Weighted clusters for the SU(3) Heisenberg model on a modulated dice lattice, J = (1, 0.5)

SU(3) spins, each with three colours, sit on an infinite dice lattice with a periodic pattern of couplings. Its 2D cell has three sites (A, B1, B2), and B1(0,−1) is B1 shifted by (0,−1) cells. Each cell's six bonds form two symmetry classes:
class 1, J₁ = 1: A–B1, A–B2 (making three-site paths)
class 2, J₂ = 0.5: A–B1(0,−1), A–B1(1,−1), A–B2(0,1), A–B2(−1,1) (making one-dimensional strands)
H = Σ J Pᵢⱼ counts each bond once. Pᵢⱼ swaps two sites' colours. Bound the ground-state energy per site, e.

Bounds are rounded outwards (lower ones down, upper ones up). Gaps and percentages come from the printed numbers.

Let p₁, p₂ be the means of ⟨P⟩ over each class. Then e = (2/3)p₁ + (2/3)p₂. The contents of Young diagrams with at most three rows show 2p₁ + 2p₂ ≥ −2 on a four-arm star (A, B1, B2, B1(0,−1), B2(0,1)). Multiplying by 1/3 gives e ≥ −0.6667.

Any state bounds e from above. These repeat a unit along the given cell vectors, perhaps with commuting or disjoint gates on top, so that interval arithmetic can evaluate them on the infinite lattice.
optimized unit | repeated by | e ≤
three unentangled spins | (1,0) (0,1) | 10⁻⁶
one 9-site cluster | (1,2) (1,−1) | −0.4741
one 9-site cluster joined by three 3-site gates | (1,1) (1,−2) | −0.4741

For Anderson's cluster bound, spread one cell's total couplings, 2 for p₁ and 2 for p₂, over the matching terms in a cluster, to make an operator W. Averaged over its symmetry copies, ⟨W⟩ = 3e in the ground state, so e ≥ λ/3 for its lowest eigenvalue λ. The weights can be tuned, and other terms added with weights that cancel over equivalent places, since neither changes that average. These are five of 38 clusters tried with tuned weights, each the best trade-off of bound and simplicity in its size range, except IV, picked as a weaker contrast:
I, a square: A, B1, A(0,1), B2(0,1)
II, A with its six neighbours: A, B1, B2, B1(0,−1), B2(0,1), B1(1,−1), B2(−1,1)
III, A with its six neighbours and two further sites: A, B1, B1(0,−1), B1(1,−1), B2, B2(0,1), B2(−1,1), A(0,−1), A(1,−1)
IV, a class-1 bond with five of its seven neighbours and two further sites: A, B1, B2, B2(0,1), B2(−1,1), A(0,1), A(−1,1), A(1,0), A(−1,0)
V, A with its six neighbours and four further sites: A, B1, B2, B1(0,−1), B2(0,1), B1(1,−1), B2(−1,1), A(0,1), A(0,−1), A(1,−1), A(−1,1)

The table has certified lower bounds on e, with the number of free weights in brackets. The gap is from a row's best bound to the best trial state's energy, relative to 0.9185, that state's depth below the infinite-temperature energy 4/9.
cluster | sites | bonds by class | equal weights | tuned weights | added pair terms | added three-site terms | gap | seconds
I | 4 | 2+2 | −0.6667 | none free | none free | none free | 21% | <0.1
II | 7 | 2+4 | −0.5886 | none free | none free | none free | 12% | <0.1
III | 9 | 4+6 | −0.6590 | −0.5645 (4) | −0.5577 (7) | −0.5508 (18) | 8.4% | 2
IV | 9 | 4+6 | −0.8276 | −0.6262 (4) | −0.6001 (8) | −0.5906 (20) | 13% | 2
V | 11 | 6+8 | −0.6490 | −0.5532 (2) | none free | not run | 8.6% | 7
On III, tuned weights close 51% of the gap from −0.6590, added pair terms 3.7% and added three-site terms 3.7%. The 7 sites of II beat the 9 of IV by 0.002.

Number the sites of V from 1 to 11. Each row's terms share its weight evenly.
for | terms | equal weight | mean in a ground state of that W | tuned weight
p₁ | 1–2, 1–3 | 2/3 | 0.131 | 1.75
p₁ | 4–9, 5–8, 6–10, 7–11 | 4/3 | −0.776 | 0.25
p₂ | 1–4, 1–5, 1–6, 1–7 | 1 | −0.350 | 1.61
p₂ | 2–8, 2–11, 3–9, 3–10 | 1 | −0.650 | 0.39
Equal weights let p₁ be −0.776 on 4–9 but 0.131 on the equivalent 1–2. Tuning gives these two terms the weights 0.063 and 0.88, and both means become −0.793 in a mixture of the tuned W's lowest states. For the Young diagrams [5,3,3], [5,5,1], [5,4,2], [4,4,3], [6,4,1], W's lowest levels are −1.6594, −1.6576, −1.6555, −1.6361, −1.5632, and no other sector goes below the least of them. With these rounded weights, interval Cholesky factorization proves W ≥ −1.6594, so e ≥ −0.5532.

The best lower bound is the table's entry for III with added three-site terms, whose certificate isn't printed. So −0.5508 ≤ e ≤ −0.4741, which is 0.4741 to 0.5508 below the unentangled state's 0. Diagonalizing 9 sites with periods (1,1) (1,−2) gives an uncertified −0.5320.
uncertified mean | optimum of cluster III | best trial state | difference × coefficient in e
p₁ | −0.8242 | −0.9492 | −0.0833
p₂ | −0.0018 | 0.2380 | 0.1599
The last column adds up to 0.0766, which differs from cluster III's gap of 0.0767 owing to rounding.

Retuning cluster III, without added terms, at other values of J₂ gives these bounds, beside its uncertified means:
J₂ | e ≥ | p₁ | p₂
−0.1 | −0.7155 | −0.99 | 0.40
0.1 | −0.6266 | −0.99 | 0.27
0.3 | −0.5739 | −0.93 | 0.12
0.7 | −0.5907 | −0.68 | −0.15
0.9 | −0.6377 | −0.59 | −0.20
1.3 | −0.8386 | −0.10 | −0.44
Used as a trial state at another J₂, the original ground state has energy e + ((4/3)p₂)(J₂ − 0.5), which can't be below that row's bound. Since e ≤ −0.4741, J₂ = 0.9 gives p₂ ≥ (−0.6377 + 0.4741)/(8/15) ≥ −0.307 and J₂ = 0.1 gives p₂ ≤ (−0.6266 + 0.4741)/(−8/15) ≤ 0.286.